Do the singlet and triplet cross? 8 electrons in 6 orbitals of ammonia oxide with its N–O bond stretched to 1.85 Å, and a second shape

Ammonia oxide (H₃NO, SMILES [NH3+][O-]), with its N–O bond stretched from 1.35 to 1.85 Å. Its heavy atoms lie along y. Bond lengths in Å: N–H5 1.04. We keep 8 electrons in 6 delocalized RHF/6-31G orbitals, named by their main parts, and freeze the other 10. Filled in the mean field: 1 = σ(N–H5) + σ(N–O), 2 = σ(N–H5) − σ(N–O), 3 = px(O) + pz(O), 4 = px(O) − pz(O). Empty: 5 = σ*(N–O), 6 = σ*(N–H5).
H = Σ h_pq E_pq + ½ Σ (pq|rs) (E_pq E_rs − δ_qr E_ps), where E_pq = a†_p↑ a_q↑ + a†_p↓ a_q↓. It is defined by these rounded integrals, in millihartree, with h_pq = h_qp and (pq|rs) = (qp|rs) = (rs|pq). Any others are small, and are set to zero.
h11 = −3684, h22 = −3550, h33 = −3819, h44 = −3816, h55 = −3824, h66 = −2461, h12 = 234, h14 = −49, h15 = −20, h16 = −365, h24 = −33, h25 = −236, h26 = −106, h45 = 27, h46 = 59, h56 = 67
(11|11) = 734, (11|22) = 531, (11|33) = 267, (11|44) = 274, (11|55) = 352, (11|66) = 644, (22|22) = 598, (22|33) = 357, (22|44) = 359, (22|55) = 448, (22|66) = 479, (33|33) = 780, (33|44) = 699, (33|55) = 664, (33|66) = 230, (44|44) = 771, (44|55) = 661, (44|66) = 237, (55|55) = 718, (55|66) = 300, (66|66) = 655
(12|12) = 72, (14|14) = 5, (15|15) = 26, (16|16) = 141, (23|23) = 7, (24|24) = 11, (25|25) = 105, (26|26) = 54, (34|34) = 39, (35|35) = 35, (45|45) = 35, (46|46) = 3, (56|56) = 10
(11|12) = 27, (11|14) = −26, (11|15) = 60, (11|16) = 76, (11|24) = −32, (11|25) = −106, (11|26) = −5, (11|45) = 3, (11|46) = 4, (11|56) = 29, (22|12) = −48, (22|14) = −4, (22|15) = 44, (22|16) = 90, (22|24) = −14, (22|25) = −87, (22|26) = 58, (22|45) = 9, (22|46) = −7, (22|56) = −8, (33|12) = −55, (33|14) = 26, (33|15) = −35, (33|16) = 25, (33|24) = 32, (33|25) = 137, (33|26) = 5, (33|45) = −11, (33|46) = −16, (33|56) = −26, (44|12) = −52, (44|14) = 29, (44|15) = −35, (44|16) = 24, (44|24) = 37, (44|25) = 134, (44|26) = 4, (44|45) = −12, (44|46) = −18, (44|56) = −26, (55|12) = −67, (55|14) = 21, (55|15) = −20, (55|16) = 54, (55|24) = 22, (55|25) = 109, (55|26) = 17, (55|45) = −9, (55|46) = −16, (55|56) = −26, (66|12) = 61, (66|14) = −29, (66|15) = 35, (66|16) = 8, (66|24) = −30, (66|25) = −99, (66|26) = −12, (66|45) = 6, (66|46) = 10, (66|56) = 23
(12|14) = −14, (12|15) = −19, (12|16) = −35, (12|24) = −5, (12|25) = −3, (12|26) = −9, (12|46) = 5, (13|35) = −5, (14|16) = 3, (14|25) = 12, (14|45) = −6, (14|56) = −3, (15|16) = 31, (15|24) = −6, (15|25) = −39, (15|26) = 4, (15|45) = 3, (15|56) = 9, (16|25) = −33, (16|26) = 59, (16|46) = −15, (16|56) = −4, (23|34) = 3, (23|35) = 14, (24|25) = 20, (24|45) = 12, (24|56) = −3, (25|26) = −22, (25|45) = −4, (25|46) = −3, (25|56) = −9, (26|45) = 3, (26|46) = −9, (26|56) = −16, (46|56) = 3

H′ is for the same electrons at another shape. Ammonia oxide (H₃NO, SMILES [NH3+][O-]), with its N–O bond stretched from 1.35 to 2.25 Å. Its heavy atoms lie along y. Bond lengths in Å: N–H5 1.04. We keep 8 electrons in 6 localized RHF/6-31G orbitals, and freeze the other 10. Filled in the mean field: 1 = σ(N–H5), 2 = sp(N), 3 = px(O), 4 = pz(O). Empty: 5 = py(O), 6 = σ*(N–H5).
H′ has the same form, plus the constant −839 for the change in the energy of the nuclei and frozen electrons:
h11 = −3338, h22 = −3347, h33 = −3664, h44 = −3665, h55 = −3701, h66 = −2333, h12 = −199, h13 = −2, h14 = 3, h15 = 53, h16 = −363, h23 = −2, h24 = 4, h25 = −126, h26 = −34, h34 = 1, h35 = −2, h36 = 6, h45 = 3, h46 = −11, h56 = 5
(11|11) = 741, (11|22) = 504, (11|33) = 204, (11|44) = 205, (11|55) = 243, (11|66) = 667, (22|22) = 689, (22|33) = 294, (22|44) = 294, (22|55) = 352, (22|66) = 477, (33|33) = 793, (33|44) = 714, (33|55) = 696, (33|66) = 197, (44|44) = 793, (44|55) = 696, (44|66) = 198, (55|55) = 757, (55|66) = 233, (66|66) = 658
(12|12) = 34, (15|15) = 4, (16|16) = 173, (23|23) = 3, (24|24) = 3, (25|25) = 60, (26|26) = 27, (34|34) = 40, (35|35) = 38, (45|45) = 38, (56|56) = 3
(11|12) = 23, (11|14) = 3, (11|15) = 6, (11|16) = 44, (11|25) = −86, (11|26) = 30, (11|56) = −3, (22|12) = 35, (22|15) = −6, (22|16) = 132, (22|25) = −101, (33|12) = 8, (33|15) = −14, (33|16) = 20, (33|25) = 102, (33|26) = −3, (33|36) = −3, (33|46) = 5, (44|12) = 8, (44|15) = −14, (44|16) = 20, (44|25) = 102, (44|26) = −4, (44|36) = −3, (44|46) = 6, (55|12) = 10, (55|15) = −15, (55|16) = 35, (55|25) = 99, (55|26) = −3, (55|36) = −3, (55|46) = 4, (55|56) = 3, (66|12) = 13, (66|14) = 3, (66|15) = 6, (66|16) = 4, (66|25) = −81, (66|26) = 23, (66|46) = −3
(12|15) = −11, (12|16) = 13, (12|25) = −6, (12|26) = 24, (12|56) = −8, (15|25) = −3, (15|26) = −7, (15|56) = 3, (16|25) = −35, (16|26) = −7, (16|56) = 5, (23|35) = 9, (24|45) = 9, (26|56) = −9

Do the lowest singlet and triplet levels change places between the two shapes? Prove the answer. Only the symmetries named below are compared. The answer is for these Hamiltonians, not the real molecule. The exact low levels and their states were computed first, by diagonalization. No proof relies on them, but they were used to pose the problem, and help to choose the symmetry, where to start and which bounds to try or keep. A ket such as |222ud0⟩ is the normalized, spin-adapted configuration with those occupations n1, n2, …, where u and d are single electrons that raise and lower the running spin by ½ (Condon–Shortley phases, creators in orbital order). Numbers are shown rounded, so 0.00 need not be exactly zero, and bounds are rounded outwards. Any number whose inputs aren't all shown comes from unrounded values, and a list of the lowest or largest may stop within a tie.

Setting up
¹E₁ ≤ ¹E₂ ≤ … are the levels of H on the 105 singlet configurations of 8 electrons.
Measure energies from ⟨222200|H|222200⟩ = −17175. The mean field of |222200⟩, F_pq = h_pq + Σ_r n_r [(pq|rr) − ½(pr|rq)], has F11 = −883, F22 = −548, F33 = −439, F44 = −436, F55 = 225 and F66 = 521, with the rest at most 5 in size.
The lowest diagonal energies:
  |222200⟩ at 0
  ⟨222ud0|H|222ud0⟩ = F55 − F44 − (44|55) + 2(45|45) = 225 + 436 − 661 + 2·35 = 70
  |22u2d0⟩ at 70
Every term of H conserves the parity of n3. ³E₁ ≤ ³E₂ ≤ … are the levels of H on the 55 triplet configurations of 8 electrons with n3 even.
The lowest diagonal energies:
  ⟨222uu0|H|222uu0⟩ = F55 − F44 − (44|55) = 225 + 436 − 661 = 0
  |2u22u0⟩ at 325, |2u2u20⟩ at 422, |2u220u⟩ at 590
¹E′₁ ≤ ¹E′₂ ≤ … are the levels of H′ on the 105 singlet configurations of 8 electrons. In the working for a level of H′, every H and integral refers to H′. The mean field of |222200⟩ in H′ has F11 = −805, F22 = −514, F33 = −490, F44 = −489, F55 = 133, F66 = 545 and F12 = −109, with the rest at most 6 in size.
The lowest diagonal energies:
  |222200⟩ at 24
  ⟨222ud0|H′|222ud0⟩ = 24 + F55 − F44 − (44|55) + 2(45|45) = 24 + 133 + 489 − 696 + 2·38 = 26 (pz(O) → py(O))
  |22u2d0⟩ at 27
³E′₁ ≤ ³E′₂ ≤ … are the levels of H′ on the 105 triplet configurations of 8 electrons.
The lowest diagonal energies:
  ⟨222uu0|H′|222uu0⟩ = 24 + F55 − F44 − (44|55) = 24 + 133 + 489 − 696 = −50
  |22u2u0⟩ at −49, |22uu20⟩ at −8, |2u22u0⟩ at 319

Second-order estimates
A configuration with coupling r that lies Δ higher should lower a state by the gain √(Δ²/4 + r²) − Δ/2 ≈ r²/Δ. Summed gains steer the work but prove nothing:
  ¹E₁ from |222200⟩: 0 − 10 for |022202⟩ (r = 141, Δ = 1903) − 8.6 for |202220⟩ (r = 105, Δ = 1280) − 24 for the rest = −43
  ³E₁ from |222uu0⟩: 0 − 10 for |022uu2⟩ (r = 141, Δ = 1887) − 4.1 for |ud2uu2⟩ (r = −83, Δ = 1689.5) − 11 for the rest = −25
  ¹E′₁ from |222200⟩: 24 − 17 for |022202⟩ (r = 173, Δ = 1777) − 14 for |222020⟩ (r = 38, Δ = 86) − 26 for the rest = −33
  ³E′₁ from |222uu0⟩: −50 − 16.7 for |022uu2⟩ (r = 173, Δ = 1772) − 0.79 for |uu2u2d⟩ (r = −32.3, Δ = 1324) − 2.9 for the rest = −70

So try to prove ³E₁ − ¹E₁ > 0, which takes a lower bound on ³E₁ and an upper bound on ¹E₁.

A trial state for ¹E₁
Let ψ be the normalized lowest state in a trial space of selected configurations, with the mean μ (an upper bound), the residual r = (H − μ)ψ and the variance σ² = |r|². Select |222200⟩. Then μ = 0.0 and σ² = 55700. Each addition cancels its share of σ², but brings new residuals.
Candidates to add:
  |222020⟩: r = 35, Δ = 237, gain 5.1, share 2%
  |220220⟩: r = 35, Δ = 240, gain 5, share 2%
  |202220⟩: r = 105, Δ = 1280, gain 8.6, share 20%
  |202202⟩: r = 54, Δ = 1583, gain 1.8, share 5%
  |ud2220⟩: r = 55.15, Δ = 1733, gain 1.75, share 5%
  |uu22dd⟩: r = −64, Δ = 1492, gain 2.7, share 7%
  |ud2202⟩: r = −83.4, Δ = 1680, gain 4.1, share 12.5%
  |022202⟩: r = 141, Δ = 1903, gain 10, share 36%
This step's goal is to bring the upper bound on ¹E₁ below −37.2. Steps of up to six configurations were tried, but the best of each size falls short of that. Add all but |202202⟩ and |uu22dd⟩, the best six of these for μ. Then μ = −32.78 and σ² = 12300. Choosing by gain gives μ = −32.5, σ² = 12300. Choosing by share gives μ = −28.8, σ² = 8410.
Candidates to add:
  |2u22d0⟩: r = −0.079·277 + 0.11·20 − 0.034·59 + 0.11·17 + … = −19.6, Δ = 568, gain 0.68, share 3%
  |202202⟩: r = 0.981·54 + 0.050·156 − 0.073·72 − 0.079·10 = 54.7, Δ = 1616, gain 1.85, share 24%
  |uu22dd⟩: r = −0.981·64 + 0.079·57 + 0.073·57 + 0.050·65 + … = −48.7, Δ = 1525, gain 1.6, share 19%
  |0222ud⟩: r = 0.981·43.84 − 0.034·33 + 0.073·11 − 0.050·4 = 42.5, Δ = 1764, gain 1.0, share 15%
This step's goal is to bring the upper bound on ¹E₁ below −36.9. Steps of fewer configurations were tried first, but the best of each size falls short of that. Add |202202⟩, |uu22dd⟩ and |0222ud⟩, the best three of these for μ. Then μ = −37.0 and σ² = 5710.

A lower bound on ³E₁
The bootstrap bounds an operator from below by writing it, at fixed electron number and spin, as a constant plus spin-summed squares |O|² = O†O of combinations of aa, a†a† or a†a (the P, Q and G conditions). Its certificates are checked exactly but not printed. The bootstrap of H itself gives ³E₁ ≥ −27.6. Below, S_pq = ½ a†_p σ a_q is a spin density. In |222uu0⟩ the squares add up to 27.6, with 17 from densities, 6 from spin densities, 3 from hole pairs and the rest from electron pairs. That includes 14 from 365|E_16 + 0.5E_26 − 0.2E_25 + 0.2(n1 − 2) + 0.1E_61 + 0.07 + …|² and 5.6 from 274|S_16 + 0.5S_66 + 0.5S_11 + 0.4S_26 − 0.09S_61 + …|².

Hence ³E₁ − ¹E₁ ≥ −27.6 + 37 = 9.4, which is above 0. At the first shape the singlet is lower.

So try to prove ³E′₁ − ¹E′₁ < 0, which takes an upper bound on ³E′₁ and a lower bound on ¹E′₁.

A trial state for ³E′₁
Select |222uu0⟩. Then μ = −50.0 and σ² = 33500.
Candidates to add:
  |uu2u2d⟩: r = −32.3, Δ = 1324, gain 0.79, share 3%
  |022uu2⟩ (σ² → σ*²): r = 173, Δ = 1772, gain 17, share 89%
Add |022uu2⟩, the best one of these for μ. Then μ = −66.7 and σ² = 3640. Instead, |uu2u2d⟩ gives μ = −50.8, σ² = 31900.

A lower bound on ¹E′₁
The bootstrap of H′ itself gives ¹E′₁ ≥ −20.7.

Hence ³E′₁ − ¹E′₁ ≤ −66.7 + 20.7 = −46, which is below 0. At the second shape the triplet is lower. So they change places.